A ladder of bounds on the lowest ¹Σ⁺, ³Σ⁺ and ³Π levels of He₂H³⁺ (line with spacings R and 5R/4, R = 1.25 bohr)

Two electrons move in the continuum around fixed nuclei: He(1), He(2) and H lie on a line in that order, with spacings R and 5R/4, where R = 1.25. In atomic units Ĥ = h₁ + h₂ + 1/r₁₂, with h = −∇²/2 − 2/r_He(1) − 2/r_He(2) − 1/r_H. Energies omit the nuclear repulsion, 4/1.25 + 2/1.563 + 2/2.813 ≈ 5.191. The point group is C∞v, of whose rotations about the z axis only multiples of 45° are used to sort the states. In each of the sectors ¹Σ⁺ (totally symmetric), ³Σ⁺ and ³Π (transforming like x), the levels are E₀ ≤ E₁ ≤ …, with each multiplet counted once. Enclose E₀.

Bounds are rounded outwards (lower ones and ρ down, upper ones up). Percentage gaps come from the printed numbers.

The simplest bound unites the centres. With the hydrogen-like g_A = −∇²/2 − 5/r_A, h = (2/5)g_He(1) + (2/5)g_He(2) + (1/5)g_H, so dropping the repulsion and filling each g's shells gives at least −25 for singlets (1s²) and −15.625 for triplets (1s 2s). The states of h below −0.59 are counted by the eigenvalues above 1 of its Birman–Schwinger kernel. Expanding that in 1950 Sturmians, with a bound on the rest, shows that eigenvalue number 31 is at most 0.983, so there are only 30: 10×σ + 6×π + 3×δ + φ. Gaussian orbitals |i⟩ approximate those, and 4×σ + 2×π more allow for correlation. Bounds on their residuals prove h ≥ Σ eᵢ|i⟩⟨i| − 0.59(1 − P), where P projects on all 38. These are the main ones used below, with their radius about the centre of charge, their mean inverse distance from each kind of centre (which shows where they sit) and their e:

orbital | √⟨r²⟩ | ⟨1/r_He(1)⟩ | ⟨1/r_He(2)⟩ | ⟨1/r_H⟩ | e
1σ | 0.917 | 1.35 | 1.68 | 0.52 | −4.475
2σ | 1.24 | 1.56 | 1.27 | 0.56 | −3.307
3σ | 1.97 | 0.50 | 0.81 | 1.18 | −2.115
1π | 1.66 | 0.68 | 0.76 | 0.46 | −2.059
4σ | 2.3 | 0.63 | 0.53 | 0.46 | −1.586
2π | 2.4 | 0.51 | 0.51 | 0.48 | −1.352
5σ | 2.8 | 0.57 | 0.52 | 0.34 | −1.324
3π | 3.5 | 0.37 | 0.41 | 0.30 | −1.063

¹Σ⁺ has 14·15/2 (σ⊗σ) + 8·9/2 (π⊗π) + 3·4/2 (δ⊗δ) + 1·2/2 (φ⊗φ) = 148 configurations. ³Σ⁺ has 14·13/2 (σ⊗σ) + 8·7/2 (π⊗π) + 3·2/2 (δ⊗δ) = 122 configurations. ³Π has 14·8 (σ⊗π) + 8·3 (π⊗δ) + 3·1 (δ⊗φ) = 139 configurations. Without repulsion a configuration has its bare energy, the sum of its e. A state with an electron outside P is only known to lie above −4.475 − 0.59 = −5.065, a ceiling on every bound from these orbitals. Bazley's projection restores part of the repulsion: by Cauchy–Schwarz, 1/r₁₂ is at least the operator that is (Q r₁₂ Q)⁻¹ on a set Q of configurations and 0 elsewhere, so that replacement lowers every level.

Alone in Q, a configuration is lifted by 1/⟨r₁₂⟩, which is less than its true ⟨1/r₁₂⟩, while the others stay at their bare energies. The lowest few are:

sector | configuration | bare | ⟨r₁₂⟩ | bare + 1/⟨r₁₂⟩ | ⟨1/r₁₂⟩
¹Σ⁺ | (1σ)² | −4.475 − 4.475 = −8.950 | 1.121 | −8.06 | 1.18
¹Σ⁺ | 1σ 2σ | −4.475 − 3.307 = −7.782 | 1.042 | −6.82 | 1.32
¹Σ⁺ | (2σ)² | −3.307 − 3.307 = −6.614 | 1.473 | −5.94 | 0.993
¹Σ⁺ | 1σ 3σ | −4.475 − 2.115 = −6.590 | 2.128 | −6.12 | 0.668
³Σ⁺ | 1σ 2σ | −4.475 − 3.307 = −7.782 | 1.619 | −7.16 | 0.707
³Σ⁺ | 1σ 3σ | −4.475 − 2.115 = −6.590 | 2.183 | −6.13 | 0.536
³Σ⁺ | 1σ 4σ | −4.475 − 1.586 = −6.061 | 2.322 | −5.63 | 0.499
³Σ⁺ | 1σ 5σ | −4.475 − 1.324 = −5.799 | 2.642 | −5.42 | 0.461
³Π | 1σ 1π | −4.475 − 2.059 = −6.534 | 1.823 | −5.99 | 0.643
³Π | 1σ 2π | −4.475 − 1.352 = −5.827 | 2.431 | −5.42 | 0.486
³Π | 1σ 3π | −4.475 − 1.063 = −5.538 | 3.360 | −5.24 | 0.371
³Π | 2σ 1π | −3.307 − 2.059 = −5.366 | 1.903 | −4.84 | 0.618

With Q made of all configurations of the lowest orbitals (37 s in all), each sector's first two levels are bounded as follows:

orbitals | size of Q in ¹Σ⁺ | E₀ ≥ | E₁ ≥ | size of Q in ³Σ⁺ | E₀ ≥ | E₁ ≥ | size of Q in ³Π | E₀ ≥ | E₁ ≥
1 | 1 | −8.058 | −7.782 | 0 | −7.782 | −6.590 | 0 | −6.534 | −5.827
2 | 3 | −8.027 | −6.821 | 1 | −7.165 | −6.590 | 0 | −6.534 | −5.827
3 | 6 | −8.008 | −6.813 | 3 | −7.150 | −6.120 | 0 | −6.534 | −5.827
5 | 7 | −8.001 | −6.812 | 3 | −7.150 | −6.120 | 3 | −5.982 | −5.827
8 | 13 | −7.992 | −6.798 | 7 | −7.147 | −6.119 | 8 | −5.974 | −5.538
13 | 22 | −7.987 | −6.782 | 13 | −7.140 | −6.116 | 18 | −5.961 | −5.412
18 | 47 | −7.981 | −6.775 | 34 | −7.136 | −6.105 | 36 | −5.959 | −5.408
30 | 83 | −7.977 | −6.769 | 63 | −7.133 | −6.102 | 81 | −5.955 | −5.401
34 | 113 | −7.967 | −6.738 | 90 | −7.125 | −6.097 | 108 | −5.951 | −5.392
38 | 148 | −7.926 | −6.699 | 122 | −7.108 | −6.085 | 139 | −5.938 | −5.391

For a normalized ψ of K symmetrized correlated Gaussians, λ = ⟨Ĥ⟩ is an upper bound and r = (Ĥ − λ)ψ is the residual. If λ < ρ ≤ E₁, then (Ĥ − E₀)(Ĥ − ρ) ≥ 0, which gives Temple's E₀ ≥ λ − ‖r‖²/(ρ − λ). Even with half its kinetic energy, h is certified to stay above −6.7. So with T the electrons' kinetic energy and any s > 0, Ĥ + c ≥ (T + s)/2 for c = 13.4 + s/2. Dividing the product by Ĥ + c discounts the residual's short wavelengths, and gives the weighted bound E₀ ≥ λ − μ(ρ + c)/(ρ − λ) for a certified μ ≥ 2⟨r|(T + s)⁻¹|r⟩. Both norms are rounded up far enough to cover the rounding of λ.

¹Σ⁺ has ρ = −6.699, s = 2 and c = 14.4:

K | λ | ‖r‖² | μ | Temple's bound | weighted bound | seconds
4 | −7.753 | 8.52 | 0.236 | −15.84 | −9.478 | 0.1
8 | −7.833 | 5.86 | 0.0911 | −13.01 | −8.452 | 0.3
16 | −7.864 | 3.51 | 0.0218 | −10.88 | −8.009 | 0.8
32 | −7.8715 | 1.97 | 0.00419 | −9.56 | −7.8991 | 1.4
64 | −7.87301 | 0.714 | 0.000554 | −8.482 | −7.87665 | 3.4
128 | −7.873196 | 0.286 | 4.55×10⁻⁵ | −8.117 | −7.873495 | 11
256 | −7.8732106 | 0.113 | 4.27×10⁻⁶ | −7.9695 | −7.8732387 | 40

In the last row ρ − λ = 1.1742106, so the weighted bound subtracts 4.27×10⁻⁶·7.701/1.1742106 ≤ 0.0000281.

³Σ⁺ has ρ = −6.085, s = 2 and c = 14.4:

K | λ | ‖r‖² | μ | Temple's bound | weighted bound | seconds
4 | −6.967 | 9.69 | 0.240 | −18.0 | −9.230 | 0.2
8 | −7.048 | 6.73 | 0.0836 | −14.04 | −7.770 | 0.4
16 | −7.081 | 4.01 | 0.0224 | −11.11 | −7.269 | 0.9
32 | −7.0900 | 2.04 | 0.00399 | −9.12 | −7.1231 | 1.8
64 | −7.09151 | 0.902 | 0.000482 | −7.988 | −7.09550 | 4.9
128 | −7.091680 | 0.356 | 5.02×10⁻⁵ | −7.446 | −7.092095 | 12
256 | −7.0916956 | 0.120 | 5.32×10⁻⁶ | −7.211 | −7.0917396 | 43

In the last row ρ − λ = 1.0066956, so the weighted bound subtracts 5.32×10⁻⁶·8.315/1.0066956 ≤ 0.0000440.

³Π has ρ = −5.391, s = 5 and c = 15.9 (its Gaussians also reach ³Φ, which Bazley's bound puts above −5.065):

K | λ | ‖r‖² | μ | Temple's bound | weighted bound | seconds
4 | −5.839 | 4.61 | 0.111 | −16.2 | −8.443 | 0.2
8 | −5.897 | 3.17 | 0.0371 | −12.17 | −6.668 | 0.5
16 | −5.917 | 2.02 | 0.0113 | −9.76 | −6.143 | 1
32 | −5.9231 | 0.915 | 0.00218 | −7.65 | −5.9662 | 2.4
64 | −5.92411 | 0.475 | 0.000430 | −6.816 | −5.93259 | 6.6
128 | −5.92427 | 0.233 | 8.50×10⁻⁵ | −6.362 | −5.92595 | 18
256 | −5.924303 | 0.0913 | 2.49×10⁻⁵ | −6.096 | −5.924794 | 61

In the last row ρ − λ = 0.533303, so the weighted bound subtracts 2.49×10⁻⁵·10.509/0.533303 ≤ 0.000491.

Here are the lower bounds together. In brackets is each one's gap to the best upper bound, relative to the ionization energy (the ion's ground energy, from a separate trial function, less this level's upper bound: −4.472 + 7.873 = 3.401 for ¹Σ⁺, −4.472 + 7.091 = 2.619 for ³Σ⁺, −4.472 + 5.924 = 1.452 for ³Π).

method | ¹Σ⁺ | ³Σ⁺ | ³Π
united centres | −25 (504%) | −15.625 (326%) | −15.625 (668%)
bare | −8.950 (32%) | −7.782 (26%) | −6.534 (42%)
Bazley, one configuration | −8.058 (5.4%) | −7.165 (2.8%) | −5.986 (4.2%)
Bazley, 38 orbitals | −7.926 (1.6%) | −7.108 (0.62%) | −5.938 (0.94%)
Temple | −7.9695 (2.8%) | −7.211 (4.6%) | −6.096 (12%)
weighted | −7.8732387 (0.00083%) | −7.0917396 (0.0017%) | −5.924794 (0.034%)
E₀ ∈ | [−7.8732387, −7.8732106] | [−7.0917396, −7.0916956] | [−5.924794, −5.924303]

³Σ⁺ − ¹Σ⁺ is in [0.7814710, 0.7815431], and the first row whose bound on ³Σ⁺ proves that order is "bare". ³Π − ¹Σ⁺ is in [1.9484166, 1.9489357], and the first row whose bound on ³Π proves that order is "bare". Adding at least 5.191 for the centres puts ¹Σ⁺ above −2.683, at least 1.317 above separated ground-state He⁺ + He⁺ + H⁺ (−2 − 2 = −4). Adding at least 5.191 for the centres puts ³Σ⁺ above −1.901, at least 2.099 above separated ground-state He⁺ + He⁺ + H⁺. The lowest triplet is ³Σ⁺, as the same methods give ³Π ≥ −5.924794, ³Δ ≥ −5.257 and at least −5.065 in every other sector. The last trial functions have these means, which are not bounds (Σ runs over the electrons, and equivalent centres are averaged):

state | kinetic energy | r₁₂ | 1/r₁₂ | Σ1/r_He(1) | Σ1/r_He(2) | Σ1/r_H
¹Σ⁺ | 3.775 | 1.31 | 0.971 | 2.691 | 3.100 | 1.039
³Σ⁺ | 4.659 | 1.73 | 0.660 | 2.819 | 2.828 | 1.117
³Π | 3.017 | 2.05 | 0.570 | 1.963 | 2.311 | 0.963